The C1–C6 π bond order in carbazole from energy bounds alone

Carbazole, C₁₂H₉N, has the SMILES c1ccc2c(c1)[nH]c1ccccc12, whose order numbers its heavy atoms. It is held planar, with these (y, z) in Å and their images under y → −y: C1 (−3.43, 0.25), C2 (−3.05, −1.11), C3 (−1.70, −1.47), C4 (−0.72, −0.46), C5 (−1.13, 0.90), C6 (−2.48, 1.27), N7 (0, 1.70). Hydrogens lie on the outer bisectors, with C–H = 1.09 Å and N–H = 1.01 Å. Ĥ is the Coulomb Hamiltonian of 8 of its 14 valence π electrons (80 electrons in all are frozen) in 8 orbitals: π₄² π₅² π₆² π₇² of Hartree–Fock (RHF) in 6-31G, and the lowest 4 of the 6 virtual π combinations closest to the STO-3G space. Its rounded integrals define a finite-basis problem, not the continuum one. Energies are in mEh, with totals counted from E(RHF) = −513.945 Eh. The Fock levels are π₄ −380 (17% each on C13 and C4), π₅ −340 (14% each on C12 and C3), π₆ −281, π₇ −281, π₈ 181 (16% each on C1 and C10), π₉ 225 (15% each on C5 and C8), π₁₀ 267 (16% each on C5 and C8) and π₁₁ 287 (18% each on C1 and C10). Percentages are uncertified weights of orbitals on atoms and, below, of vectors in excitations i → a of the RHF determinant (only the largest are listed).

ψ is the lowest of 900 ¹A₁ states (in C₂v), and A is the C1–C6 π bond order, ½(u†v + v†u) summed over spin, for their atomic p_x orbitals u and v, averaged over its C₂v images. Operators are projected on these states. Atomic orbitals are the valence STO-3G functions, projected on all valence π orbitals, inactive ones included, and Löwdin-orthogonalized. Enclose ⟨A⟩ in ψ from the concavity of the lowest energy of Ĥ + λA, using a sharp floor under the second level and these trial states, found anew at each λ in fixed orbitals: configuration interaction truncated by excitation rank. Bounds are rounded outwards. Widths are taken from the printed bounds; other table entries, intermediate steps and diagnostics use unrounded values.

As exceptions, the worked example's bounds on ⟨A⟩, its δ, each λ* and ratios quoted in the text come from the printed numbers. The Ritz bound U is rounded up, and Temple's L down.

Shell by shell, RHF gives 0.3111 (frozen electrons) + 2×0.1349 (π₄) + 2×0.0102 (π₅) + 2×0.0005 (π₆) + 2×0.0471 (π₇) ≈ 0.696. A's spectrum lies between A₋ = −0.38 and A₊ = 0.99. With ψ as a trial state, the lowest ¹A₁ level of Ĥ + λ(A − 0.7) obeys E₀(λ) ≤ E₀(0) + λ(⟨A⟩ − 0.7). So ⟨A⟩ is enclosed by a Ritz bound U ≥ E₀(0) and Temple's L = E − σ²/(β − E) ≤ E₀(±λ), where E and σ are a trial state's mean energy and spread. β is the second level (at λ = 0, 62% π₆ → π₈) rounded down, and is proved by an untimed Cholesky factorization after lifting the lowest state. λ is in mEh.

CISDT (289 functions) has U = −60.8. At λ = 200, L = −71.64 − 76.356²/(188 + 71.64) ≈ −94.1, so ⟨A⟩ ≥ 0.7 + (−94.1 + 60.8)/200 ≈ 0.53. At λ = −500, L = −80.80 − 65.878²/(238 + 80.80) ≈ −94.5, so ⟨A⟩ ≤ 0.7 + (−60.8 + 94.5)/500 ≈ 0.77.
λ | E | σ | β | L | ⟨A⟩
−2000 | −334.4 | 112 | −41 | −377.4 | ≤ 0.86
−1000 | −144.0 | 71.0 | 173 | −160.0 | ≤ 0.80
−500 | −80.8 | 65.9 | 238 | −94.5 | ≤ 0.77
−200 | −61.9 | 68.1 | 239 | −77.4 | ≤ 0.79
−100 | −60.1 | 69.6 | 232 | −76.7 | ≤ 0.86
0 | −60.9 | 71.4 | 222 | −79.0 | –
50 | −62.4 | 72.5 | 215 | −81.4 | ≥ 0.28
100 | −64.6 | 73.7 | 207 | −84.7 | ≥ 0.46
200 | −71.6 | 76.4 | 188 | −94.1 | ≥ 0.53
500 | −115.4 | 88.6 | 89 | −153.9 | ≥ 0.51
1000 | −276.2 | 137 | −189 | −492.0 | ≥ 0.26

Summed over excited states, the uncertified curvature −E₀″(0) is χ = 2×0.161²/287 (62% π₆ → π₈) + 2×0.0622²/372 (45% π₇ → π₉) + 2×0.0542²/377 (37% π₄ → π₈) + 2×0.0897²/438 (27% π₅ → π₁₁) + … ≈ 0.000303. If the uncertainty δ = U − L(0) = 18.2 and χ stayed constant, ±λ would give a width of 2δ/λ + χλ, which is least, 0.21, at λ* = √(36.4/0.000303) ≈ 350. Of the actual 0.24, rounding aside, about 48% comes from the errors of L, 41% from curvature and the rest from the error of U. Upper bounds E cannot replace L: doing so at λ = ±10 would claim [0.6763, 0.6793], and miss the true 0.6746.

For each trial space, trying round λ in a range set by λ*, the excitation gap and A's spread, and with the width in units of 0.0217, the distance from RHF's 0.6963 to the uncertified true 0.6746:
trial | dimension | ms each | δ | λ* | best λ tried | lower | upper | width
RHF | 1 | <0.1 | 220 | 1200 | ±500 | A₋ | A₊ | 63
CISD | 81 | 0.5 | 19 | 350 | 200, −500 | 0.51 | 0.79 | 13
CISDT | 289 | 3 | 18 | 350 | 200, −500 | 0.53 | 0.77 | 11
CISDTQ | 611 | 19 | 0.69 | 67 | ±50 | 0.651 | 0.696 | 2.1
CISDTQ5 | 819 | 51 | 0.60 | 63 | ±50 | 0.653 | 0.694 | 1.9
CISDTQ56 | 891 | 65 | 0.0071 | 6.8 | ±5 | 0.6723 | 0.6768 | 0.21

From CISDT to CISDTQ56, δ shrinks 2500-fold and the width 53-fold. The RHF value, 0.69634, is first excluded by CISDTQ, and CISDTQ56 proves that correlation in this space lowers ⟨A⟩ by 0.0195 to 0.0241. Of the uncertified shift, −0.0217, changes of occupation (chiefly π₅ −0.042, π₆ −0.045, π₇ −0.054, π₈ +0.057 and π₉ +0.046) supply −0.0172. The other −0.0045 is off-diagonal, A_pq times the density matrix, with its largest terms from π₆–π₈ (2×0.0674×(−0.00995) ≈ −0.0013), π₆–π₁₀ (2×0.0255×(−0.0179) ≈ −0.00091) and π₅–π₇ (2×0.0739×(−0.00392) ≈ −0.00058).